Ground-state bootstrap of coupled anharmonic modes

On the whole of ℝ², with ħ = 1, H = 0.5p_x² + 0.125p_y² + V and
  V = 2x² + 0.1x⁴ + y⁴ − 0.5xy − 0.1y³.
Bound the ground energy E₀ on both sides.

Bounds, including derived ones, are rounded outwards (lower ones down, upper ones up). Widths, growth factors and percentages come from the printed numbers, and keep two significant digits.

The partial derivatives of V are
  V_x = 0.4x³ + 4x − 0.5y
  V_y = 4y³ − 0.3y² − 0.5x
Stationarity, ⟨[H, O]⟩ = 0, gives
  O = xp_x: ⟨p_x²⟩ = 0.4⟨x⁴⟩ + 4⟨x²⟩ − 0.5⟨xy⟩
  O = yp_y: ⟨p_y²⟩ = 16⟨y⁴⟩ − 1.2⟨y³⟩ − 2⟨xy⟩
  O = p_x: 0.4⟨x³⟩ + 4⟨x⟩ − 0.5⟨y⟩ = 0
  O = p_y: 4⟨y³⟩ − 0.3⟨y²⟩ − 0.5⟨x⟩ = 0
So E₀ = ⟨ε⟩, with ε = 0.3x⁴ + 3y⁴ − 0.25y³ + 4x² − xy.

Every state has ⟨O†O⟩ ≥ 0, and the ground state also has ⟨O†[H, O]⟩ ≥ 0, as O cannot lower its energy. For O = ∂_x + W, with a polynomial W, these are ⟨P⟩ ≥ 0 and ⟨N⟩ ≥ 0, where
  P = xV_x + W² − W_x, N = ½V_xx − 2WV_x + 0.5W_x² + 0.125W_y², and likewise in the other variables, with their own ⟨p²⟩ from above as the first term of P.

From below:
  O = ∂_x + 2x − 0.2y: P₁ = 0.4x⁴ + 8x² − 1.3xy + 0.04y² − 2
  O = ∂_y − 0.1 − 0.2x + 2y: P₂ = 16y⁴ − 1.2y³ + 0.04x² − 2.8xy + 4y² + 0.04x − 0.4y − 1.99
  ε − 0.5P₁ − 0.125P₂ = 0.1x⁴ + y⁴ − 0.1y³ − 0.005x² − 0.52y² − 0.005x + 0.05y + 1.24875
This equals 1.164 + vᵀGv, where the positive pivots of G's Gaussian elimination show that it is a sum of squares:
  v = (y², x², y, x, 1), G = [1, 0, −0.05, 0, −0.27; 0, 0.1, 0, 0, −0.008; −0.05, 0, 0.02, 0, 0.025; 0, 0, 0, 0.011, −0.0025; −0.27, −0.008, 0.025, −0.0025, 0.08475], pivots ≈ 1.0, 0.10, 0.018, 0.011, 0.0031
Hence E₀ ≥ 1.164.

From above:
  O = ∂_x + 2.08x − 0.082y: N₃ = −1.664x⁴ + 0.0656x³y − 16.04x² + 2.736xy − 0.082y² + 4.1640405
  O = ∂_y − 0.082x + 4.21y: N₄ = 0.656xy³ − 33.68y⁴ − 0.0492xy² + 2.526y³ − 0.082x² + 4.21xy + 6y² − 0.3y + 2.2188745
  −ε − 0.25N₃ − 0.12N₄ − 0.01V_y = 0.116x⁴ − 0.0164x³y − 0.07872xy³ + 1.0416y⁴ + 0.005904xy² − 0.09312y³ + 0.01984x² − 0.1892xy − 0.6965y² + 0.005x + 0.036y − 1.307275065
This equals −1.493 + vᵀGv:
  v = (y², xy, x², y, x, 1), G = [1.0416, −0.03936, −0.07, −0.04656, 0.001, −0.38; −0.03936, 0.14, −0.0082, 0.001952, −0.001, −0.036; −0.07, −0.0082, 0.116, 0.001, 0, −0.02; −0.04656, 0.001952, 0.001, 0.0635, −0.0586, 0.018; 0.001, −0.001, 0, −0.0586, 0.05984, 0.0025; −0.38, −0.036, −0.02, 0.018, 0.0025, 0.185724935], pivots ≈ 1.0, 0.14, 0.11, 0.061, 0.0040, 0.0049
Hence E₀ ≤ 1.493.

Give weight 1 to x and y and weight 2 to each momentum. Both conditions, for all O up to a total weight, and stationarity, for products of two such O, form a semidefinite program in the moments. Its least and greatest ⟨H⟩ bound E₀, and its duals are checked exactly. The width between the bounds is relative to the zero-point energy, E₀ − min V ≈ 1.28.

constraints | free moments | lower | upper | width | seconds
⟨V⟩ with position moments only | 14 | −0.0006 | none | — | 0.01
weight 2, without ⟨O†[H, O]⟩ ≥ 0 | 11 | 1.186 | none | — | 0.02
weight 2 (8 operators) | 17 | 1.186 | 1.42 | 0.18 | 0.02
weight 3 (16 operators) | 35 | 1.27755 | 1.2882 | 0.0083 | 0.06
weight 4 (30 operators) | 52 | 1.2783928 | 1.27857 | 1.4×10⁻⁴ | 0.3
weight 5 (50 operators) | 85 | 1.27839668 | 1.27839681 | 1.0×10⁻⁷ | 2

Trial states give E₀ ≤ 1.2824 (Hartree product) and E₀ ≤ 1.27839670 (44 oscillator states a variable). The bootstrap's upper bound passes the first at weight 4.

With constraints left out at weight 4, each bound's distance from the opposite end of the best interval, [1.27839668, 1.27839670], grows by the factor in brackets:

restriction | lower | upper
momenta appear in no product | 1.2763 (×540) | 1.42 (×820)
⟨O†O⟩ only without momenta | 1.05 (×59000) | 1.290 (×67)
⟨O†[H, O]⟩ ≥ 0 only to weight 3, stationarity kept | 1.27755 (×220) | 1.2882 (×57)
⟨O†O⟩ only to weight 3 | 1.27762 (×200) | 1.2818 (×20)
no O of weight 4 acts on y | 1.27755 (×220) | 1.2879 (×55)

The same constraints bound other means. The further columns are uncertified.

mean of | certified at weight 4 | a loose optimum at weight 2, without ⟨O†[H, O]⟩ ≥ 0 | Hartree product state
x | [0.002989, 0.003042] | 0.0030 | 0.0030
y | [0.02563, 0.02608] | 0.026 | 0.026
x² | [0.24311, 0.24312] | 0.25 | 0.24
y² | [0.18340, 0.18391] | 0.26 | 0.18
xy | [0.01611, 0.01618] | 0.025 | 0 within 10⁻⁴
x⁴ | [0.17540, 0.17542] | 0.062 | 0.17
p_x² | [1.03455, 1.03456] | 1.01 | 1.04

The covariance of x and y is in [0.01603, 0.01611], so they are correlated. The variance of y is at least 0.182, so the dipole sum rule makes its polarizability at least 16 × 0.182² ≥ 0.529. A Gaussian with variances 0.24 and 0.17, centred at (0, 0.03), gives E₀ ≤ 1.28803, above the best upper bound by 0.75% of the zero-point energy.